CO¹³⁺ at a bond length of 1, lowest δ state: from a local energy fitted at a few configurations to a proof

An electron moves around two fixed nuclei on the z axis: A, of charge 8, at z = −0.5, and B, of charge 6, at z = 0.5. Its distances are a from A and b from B. E is the lowest level with angular momentum 2 about the z axis. In atomic units, without the constant Coulomb energy between A and B,
  H = −∇²/2 + V, with V = −8/a − 6/b.
A large variational calculation gives E ≈ −8.30483 (computed), and the continuum for this symmetry starts at 0. The task is to prove a lower bound without a basis set.

The configurations are |a − b| ≤ 1 ≤ a + b. Let c = (a² + b² − 1)/(2ab), the cosine of the angle between the directions to A and B. The lowest state is unique and has no nodes beyond those that its symmetry forces, so it is χ times a function of a and b, where χ = (x + iy)². As ∇²χ = 0, ∇²(χf) = χΔf, where Δf = ∇²f + 2∇χ·∇f/χ. Then
  |∇a|² = 1, |∇b|² = 1, ∇a·∇b = c, Δa = 6/a, Δb = 6/b.

The local energy of φ = χ exp(−S) is
  W = Hφ/φ = V + ΔS/2 − |∇S|²/2.
For any state ψ of this form, integration by parts gives ⟨ψ|H − W|ψ⟩ = ∫|∇ψ − ψ∇φ/φ|²/2 ≥ 0, so E ≥ inf W (Barta's inequality). Here S must be finite inside the region. It may have cusps, but no kink across a surface, which would add a delta function to W. It is easy to choose the coefficients that maximize the lowest W on a sample of configurations, but that proves nothing, since the optimum tends to push W down wherever it is not sampled. So minimize W numerically to find a counterexample, a simple configuration where W is lower, add it to the sample, and optimize again. The coefficients are rounded one at a time, optimizing the rest again. Rounding can lower W a little. The final bound is a round number just below inf W, and its gap to E comes from the printed numbers. Where W can diverge, the constraint is that its leading coefficient is not negative. Limits are for ε → 0⁺.

Take S = αa + βb + γ(a − b)² + δ ln(10 + a² + b²), for which
  W = (3α − 8)/a + 6γ(a − b)/a + 3(β − 2)/b − 6γ(a − b)/b + 2γ − 2γc + 14δ/(10 + a² + b²) − 2δa²/(10 + a² + b²)² − 2δb²/(10 + a² + b²)² − 4δabc/(10 + a² + b²)² − (α + 2γ(a − b) + 2δa/(10 + a² + b²))²/2 − (β − 2γ(a − b) + 2δb/(10 + a² + b²))²/2 − c(α + 2γ(a − b) + 2δa/(10 + a² + b²))(β − 2γ(a − b) + 2δb/(10 + a² + b²)).
The last two terms of S were picked by scanning about 35 simple ones, with constants sized from the variational wave function. That scan already optimized S over all configurations, and proved E ≥ −8.341 with
  S = 2.085a + 1.301b − 0.36(a − b)² + 1.1 ln(10 + a² + b²).
Here the coefficients are found again from a sample, and the known optimum's gap to E sets how finely to round, and when to stop.

Begin with a sample of typical configurations, drawn at random from the variational wave function and moved to the nearest points of a coarse grid:
  a = 1.5, b = 1.5 (in the midplane): W = −α²/2 − 7αβ/9 − 32αδ/87 − β²/2 − 32βδ/87 − 64δ²/841 + 2α + 2β + 4γ/9 + 748δ/841 − 28/3
  a = 1, b = 0.5 (on the side of B): W = −α²/2 − αβ/4 − 3αγ/4 − αδ/5 − β²/2 + 3βγ/4 − 2βδ/15 − 3γ²/4 − γδ/15 − 16δ²/675 + 3α + 6β − 3γ/2 + 824δ/675 − 20
  a = 0.5, b = 1 (on the side of A): W = −α²/2 − αβ/4 + 3αγ/4 − 2αδ/15 − β²/2 − 3βγ/4 − βδ/5 − 3γ²/4 − γδ/15 − 16δ²/675 + 6α + 3β − 3γ/2 + 824δ/675 − 22
  a = 0.375, b = 1.125 (on the side of A): W ≈ −26.667 + 8α + 2.6667β − 6.963γ + 1.1995δ − (0.70711α + 0.34046β − 0.54997γ + 0.11365δ)² − (0.61975β + 0.92962γ + 0.12225δ)²
  a = 0.75, b = 0.75 (in the midplane): W = −α²/2 − αβ/9 − 40αδ/267 − β²/2 − 40βδ/267 − 160δ²/7921 + 4α + 4β + 16γ/9 + 9808δ/7921 − 56/3

Round 1. The best coefficients for the sample are about δ = −12, γ = 0.29, β = 3.49 and α = 4.249, and the lowest W in it is then −7.850. That is above the computed E, so W must be lower somewhere else.
A counterexample is a = 1/ε + 1, b = 1/ε (far away, on the axis, on the side of B), where
  W → −α²/2 − αβ − β²/2.
With these coefficients that is −29.9. Add it to the sample.

Round 2. The best coefficients for the sample are about δ = −0.889, γ = −0.259, β = 1.633 and α = 2.4164, and the lowest W in it is then −8.199. That is above the computed E, so W must be lower somewhere else.
A counterexample is a = 1.5, b = 0.5 (on the axis, on the side of B), where
  W ≈ −17.333 + 2α + 6β − 8γ + 1.0688δ − (0.70711α + 0.70711β + 0.22627δ)².
With these coefficients that is −8.668. Add it to the sample.

Round 3. The best coefficients for the sample are about δ = −0.87, γ = −0.298, β = 1.669 and α = 2.385, and the lowest W in it is then −8.225. That is above the computed E, so W must be lower somewhere else.
A counterexample is a = 1, b = 1 (in the midplane), where
  W = −α²/2 − αβ/2 − αδ/4 − β²/2 − βδ/4 − δ²/24 + 3α + 3β + γ + 9δ/8 − 14.
With these coefficients that is −8.492. Add it to the sample.

Round 4. The best coefficients for the sample are about δ = 0.73, γ = −0.328, β = 1.407 and α = 2.1206, and the lowest W in it is then −8.321.
A counterexample is a = 0.8, b = 1.3 (on the side of A), where
  W ≈ −14.6154 + 3.75α + 2.30769β − 0.721154γ + 1.08729δ − (0.707107α + 0.45214β − 0.254966γ + 0.187099δ)² − (0.543663β + 0.543663γ + 0.114641δ)².
With these coefficients that is −8.385. Add it to the sample.

Round 5. The best coefficients for the sample are about δ = 1.1, γ = −0.357, β = 1.295 and α = 2.083, and the lowest W in it is then −8.322.
A counterexample is a = 1.1, b = 0.1 (on the axis, on the side of B), where
  W ≈ −67.2727 + 2.72727α + 30β − 54.5455γ + 1.22489δ − (0.707107α + 0.707107β + 0.151253δ)².
With these coefficients that is −8.450. Add it to the sample.

Round 6. The best coefficients for the sample are about δ = 1.06, γ = −0.354, β = 1.307 and α = 2.087, and the lowest W in it is then −8.322.
A counterexample is a = 1.2, b = 0.2 (on the axis, on the side of B), where
  W ≈ −36.6667 + 2.5α + 15β − 25γ + 1.18977δ − (0.707107α + 0.707107β + 0.172465δ)².
With these coefficients that is −8.404. Add it to the sample.

Round 7. The best coefficients for the sample are about δ = 1.06, γ = −0.356, β = 1.31 and α = 2.085, and the lowest W in it is then −8.324.
A counterexample is a = 0.7, b = 1 (on the side of A), where
  W ≈ −17.4286 + 4.28571α + 3β + 0.528571γ + 1.18846δ − (0.707107α + 0.247487β − 0.275772γ + 0.129236δ)² − (0.662382β + 0.397429γ + 0.115297δ)².
With these coefficients that is −8.347. Add it to the sample.

Round 8. The best coefficients for the sample are about δ = 0.99, γ = −0.348, β = 1.33 and α = 2.1, and the lowest W in it is then −8.334.
A counterexample is a = 1.3, b = 0.3 (on the axis, on the side of B), where
  W ≈ −26.154 + 2.3077α + 10β − 15.385γ + 1.1516δ − (0.70711α + 0.70711β + 0.19208δ)².
With these coefficients that is −8.355. Add it to the sample.

Round 9. The best coefficients for the sample are about δ = 1.1, γ = −0.35, β = 1.32 and α = 2.071, and the lowest W in it is then −8.335.
A counterexample is a = 1.5, b = 1.8 (on the side of A), where
  W ≈ −8.67 + 2α + 1.67β + 0.137γ + 0.821δ − (0.707α + 0.588β − 0.0715γ + 0.274δ)² − (0.393β + 0.236γ + 0.0913δ)².
With these coefficients that is −8.345. Add it to the sample.

Round 10. The best coefficients for the sample are about δ = 0.97, γ = −0.35, β = 1.331 and α = 2.1066, and the lowest W in it is then −8.335.
A counterexample is a = 1, b = 1.3 (on the side of A), where
  W ≈ −12.6154 + 3α + 2.30769β + 0.284615γ + 1.04883δ − (0.707107α + 0.459619β − 0.148492γ + 0.205613δ)² − (0.537355β + 0.322413γ + 0.110096δ)².
With these coefficients that is −8.345. Add it to the sample.

Round 11. The best coefficients for the sample are about δ = 1.07, γ = −0.358, β = 1.306 and α = 2.093, and the lowest W in it is then −8.337.
A counterexample is a = 1.2, b = 0.3 (on the side of B), where
  W ≈ −26.6667 + 2.5α + 10β − 12.9722γ + 1.18323δ − (0.707107α + 0.520509β + 0.335876γ + 0.174272δ)² − (0.478613β − 0.861503γ + 0.0249061δ)².
With these coefficients that is −8.341. Add it to the sample.

Round 12. The best coefficients for the sample are about δ = 1.07, γ = −0.35, β = 1.322 and α = 2.077, and the lowest W in it is then −8.337.
A counterexample is a = 0.7, b = 1.1 (on the side of A), where
  W ≈ −16.883 + 4.2857α + 2.7273β − 0.15584γ + 1.1615δ − (0.70711α + 0.32141β − 0.30856γ + 0.14505δ)² − (0.62984β + 0.50387γ + 0.11843δ)².
With these coefficients that is −8.344. Add it to the sample.

Round 13. The best coefficients for the sample are about δ = 1.07, γ = −0.355, β = 1.312 and α = 2.087, and the lowest W in it is then −8.337.
No configuration is much lower now. With S = 2.087a + 1.312b − 0.355(a − b)² + 1.07 ln(10 + a² + b²), the inequality W ≥ −8.341, with its denominators cleared, was verified rigorously for all configurations by Bernstein subdivision. That proves E ≥ −8.341, which leaves a gap of 0.036 to the computed E. This bound is the same as the one that the scan had already proved. Without rounding, the lowest W in the sample could reach −8.337 (computed). So no coefficients can give more than about that, and the rest of the gap needs more terms.